Second-order perturbation theory made rigorous: a lower bound on the ²P° energy of Ge²³⁺

In Ge²³⁺, N = 9 electrons move around a fixed nucleus of charge Z = 32. In atomic units their nonrelativistic Hamiltonian is H = Σ h_i + Σ 1/r_ij, with h = −½∇² − Z/r and the second sum over the 36 pairs. We bound E, the lowest energy with total spin S = 1/2, orbital angular momentum L = 1 and odd parity, in the continuum and not just in a basis set. H conserves those and the z components of S and L, so we fix them all. States and levels of H always mean those of this sector. Working is shown rounded, but the final bounds have been verified in interval arithmetic from the exact integrals. Bounds on E are rounded outwards, and the windows between them come from the printed numbers. Some other working uses unrounded values, so its last digits may not match, and a number printed as zero may only be small.

Shells and pairs
The levels of h are −Z²/2n², which is −512 for the K shell (1s) and −128 for the L shell (2s and 2p). Call everything orthogonal to them external, or X. There h ≥ −Z²/18 = −56.9. The lowest occupation of the shells is K²L⁷, with a one-electron energy of −(15/8)Z² = −1920. Its only ²P° term comes from the configuration 1s² 2s² 2p⁵. Call it Φ. Here are the hydrogenic pair states ψ, with the mean number of pairs that Φ has in each. The last column is the squared norm of the part of ψ/r₁₂ in which both electrons are external.
pair | number | ⟨r₁₂⟩ | ⟨1/r₁₂⟩ | both external
1s² ¹S | 1 | 0.06836 | 20.00 | 196
1s2s ¹S | 1 | 0.1928 | 7.418 | 37.2
1s2s ³S | 3 | 0.1957 | 6.014 | 1.01
1s2p ¹P° | 5/2 | 0.1596 | 8.316 | 19.3
1s2p ³P° | 15/2 | 0.1682 | 7.223 | 4.49
2s² ¹S | 1 | 0.2645 | 4.812 | 8.65
2s2p ¹P° | 5/2 | 0.2102 | 6.125 | 13.1
2s2p ³P° | 15/2 | 0.2783 | 4.250 | 1.63
2p² ¹S | 2/3 | 0.2135 | 6.938 | 33.6
2p² ³P | 6 | 0.2256 | 5.250 | 3.69
2p² ¹D | 10/3 | 0.2208 | 5.925 | 13.1
The pairs 2s² ¹S and 2p² ¹S have the same symmetry. The element between them is 0.05899 for r₁₂.

The upper bound
Summed over the pairs, the repulsion is 20.00 + 7.418 + 3·6.014 + (5/2)·8.316 + (15/2)·7.223 + 4.812 + (5/2)·6.125 + (15/2)·4.250 + (2/3)·6.938 + 6·5.250 + (10/3)·5.925 = 228.3, so the hydrogenic state has the energy −1691.7. With Z − q in place of Z in its orbitals, it has −(15/8)(Z² − q²) + 7.134(Z − q). That is least at q = 1.90, and gives E ≤ −1698.4. Hydrogenic orbitals with the separate charges 31.6 for 1s, 29.9 for 2s and 28.4 for 2p, made orthogonal in order of n, give E ≤ −1702.1.

Floors under the other states
Bazley's inequality says that 1/r₁₂ ≥ Π(Π r₁₂ Π)⁻¹Π for any projector Π on pair states. For each pair we may choose Π according to where the other electrons are, since that commutes with everything that acts on the pair. Take Π to project on the KK, KL or LL pair states, whichever makes the number of K electrons 2. The resulting Hamiltonian conserves the occupation of the shells. With two K electrons, each pair within the K and L shells keeps a repulsion of 1/⟨r₁₂⟩. The exception is 2s² ¹S with 2p² ¹S, whose 2 × 2 matrix has to be inverted. That gives them 4.029 and 4.991, with −1.113 between them. All other pairs keep nothing.

In K²L⁶X, the K and L electrons must have spin 0 or 1. Of such terms, 1s² 2s² 2p⁴ ³P keeps the least repulsion, 14.63 + 5.186 + 3·5.111 + 2·6.264 + 6·5.946 + 4.029 + 2·4.757 + 6·3.593 + (1/3)·4.991 + 4·4.433 + (5/3)·4.530 = 145.4. In the same way, each other occupation that occurs in the sector has a floor under its energy.
occupation | one-electron energy ≥ | lowest term | repulsion kept | floor
K²L⁶X | −1848.9 | 1s² 2s² 2p⁴ ³P | 145.4 | −1703.5
K²L⁵X² | −1777.8 | 1s² 2s² 2p³ ⁴S° | 111.9 | −1665.8
KL⁷X | −1464.9 | – | 0 | −1464.9
KL⁶X² | −1393.8 | – | 0 | −1393.8
L⁸X | −1080.9 | – | 0 | −1080.9
L⁷X² | −1009.8 | – | 0 | −1009.8
Of the remaining occupations that symmetry doesn't rule out, K²L⁴X³ has the lowest floor, −1623.5.
Φ itself keeps a repulsion of 183.3, for an energy of −1736.7. So far, then, E ≥ −1736.8.

Treating Φ exactly
We needn't give up any repulsion in Φ. Let μ = ⟨Φ|H|Φ⟩ = −1691.7, and let R = (H − μ)Φ be the residual. Divide the states orthogonal to Φ into parts, such that H is at least the operator that equals μ + g_c on part c, and let w_c be the squared norm of R in that part. For a state aΦ + Σ χ_c, completing the square in each χ_c gives
⟨H − μ + x⟩ ≥ x|a|² + Σ [2 Re(a⟨χ_c|R⟩) + (x + g_c)|χ_c|²] ≥ [x − Σ w_c/(x + g_c)]|a|².
So E ≥ μ − x whenever every x + g_c is positive and x ≥ Σ w_c/(x + g_c). This is the Feshbach–Schur, or Löwdin, bound. Each gap g_c is a floor less μ.

Since Φ is an eigenstate of Σ h_i, R is just the part of (Σ 1/r_ij)Φ that is orthogonal to Φ. Its weight in K²L⁵X² is 8.65 + (5/2)·13.1 + (15/2)·1.63 + (2/3)·33.6 + 6·3.69 + (10/3)·13.1 = 142. Its weight in K²L⁶X can be estimated from the spherical mean Y(r) of the potential that an outer electron feels from the others. The external part of Y times its orbital has a squared norm of ⟨Y²⟩ less the part within K and L, which is 2214 − 2006 = 208 for 2s and 2616 − 2417 = 199 for 2p. That adds up to 1409 over the outer electrons, and with exchange and the other moves it is 1207. Its whole squared norm is the variance σ² = 1778, and the lowest gap is g = −11.8. Temple's inequality needs a gap g well above zero, and is of no use here. Our inequality with a single part needs x(x − 11.8) = 1778, or x = 48.5. But not all of R lies at the lowest floor. With one part for each occupation, x = 42.5:
part | weight w | gap g | w/(x + g)
K²L⁶X | 1207 | −11.8 | 39.4
K²L⁵X² | 142 | 25.9 | 2.1
KL⁷X | 109 | 226.8 | 0.4
KL⁶X² | 122 | 297.9 | 0.4
L⁸X | 1.30 | 610.8 | 0.0
L⁷X² | 196 | 681.9 | 0.3

Step 1
We can divide a part further by the hydrogenic shell n of its external electrons, counting the continuum as n = ∞. Beyond shell n, each has h ≥ −Z²/2(n + 1)². At each step we try separating the next shell wherever we can, as far as n = 4 for one external electron and n = 3 for two.

Fixing the angular momentum l of a lone external electron fixes the parity of the others and limits their L, which can rule out their lowest term. In each part of K²L⁶X that isn't yet divided by l, we try separating the l with the most weight among those that would raise the floor.

The Hamiltonian H′ behind the floors discards D = H − H′ ≥ 0, whose mean in Φ is Δ = 228.3 − 183.3 = 45.0. With P = |Φ⟩⟨Φ|, our bound amounts to dropping (1 − P)D(1 − P). If we drop (1 − τP)D(1 − τP) instead, R is multiplied by τ, and Φ loses (1 − τ)²Δ. Writing s = Σ w_c/(x + g_c), the condition becomes x ≥ (1 − τ)²Δ + τ²s, which at the best τ is x ≥ sΔ/(s + Δ).

Of the seven divisions that we try, we list the best two.
try | x falls by
separate n = 3 in K²L⁶X | 5.9
separate l = 0 in K²L⁶X | 0.5
use the discarded repulsion | 14.1
So we use the discarded repulsion. Then x = 28.3, with s = 76.6.

Step 2
Of the seven divisions that we try, we list the best three.
try | x falls by
separate n = 3 in K²L⁶X | 3.2
separate l = 0 in K²L⁶X | 0.3
separate n = 3 in K²L⁵X² | 0.1
So we separate n = 3 in K²L⁶X. Then x = 25.2, with:
part | weight w | gap g | w/(x + g)
K²L⁶X with n = 3 for X | 444 | −11.8 | 33.2
K²L⁶X with n ≥ 4 for X | 763 | 13.1 | 19.9

Step 3
The floors don't need any repulsion in Φ. So where Π would put a pair's electron back in the L shell to make K²L⁷, we can instead project on pairs with that electron in shell n = 3. The largest eigenvalue of r₁₂ is under 13.62/Z with a K partner and 16.81/Z with an L partner, so that shell's floor in K²L⁶X rises by 32(2/13.62 + 6/16.81) = 16.1. But Φ then keeps only its KK repulsion, so Δ grows to 213.7.

Of the eight divisions that we try, we list the best three.
try | x falls by
separate l = 0 in K²L⁶X with n = 3 for X | 0.2
separate n = 4 in K²L⁶X | 0.5
separate n = 3 in K²L⁵X² | 0.1
let the n = 3 electron of K²L⁶X feel the repulsion | −4.6
So we separate n = 4 in K²L⁶X. Then x = 24.7, with:
part | weight w | gap g | w/(x + g)
K²L⁶X with n = 4 for X | 122 | 13.1 | 3.2
K²L⁶X with n ≥ 5 for X | 641 | 24.6 | 13.0

Step 4
Of the eight divisions that we try, we list the best three.
try | x falls by
separate l = 0 in K²L⁶X with n = 3 for X | 0.2
separate l = 0 in K²L⁶X with n ≥ 5 for X | 0.0
separate n = 3 in K²L⁵X² | 0.1
let the n = 3 electron of K²L⁶X feel the repulsion | −3.5
We keep a try only if it lowers x by at least 1.2%, before rounding. Here none does, so we stop.

The proof
Take x = 24.7. The lowest gap of any state is −11.8, so every x + g_c is positive, and Σ w_c/(x + g_c) = 444.47/12.912 + 121.66/37.801 + 641.14/49.321 + 142.11/50.556 + 109.23/251.51 + 122.27/322.62 + 1.3025/635.51 + 196.18/706.62 = 54.55. With Δ = 45.00, that makes sΔ/(s + Δ) = 24.66 ≤ x. So E ≥ μ − 24.7, with μ ≥ −1691.8.

Result
−1716.5 ≤ E ≤ −1702.1. The window of 14.4 is 6.3% of the hydrogenic state's repulsion, where Bazley's inequality alone left 34.7.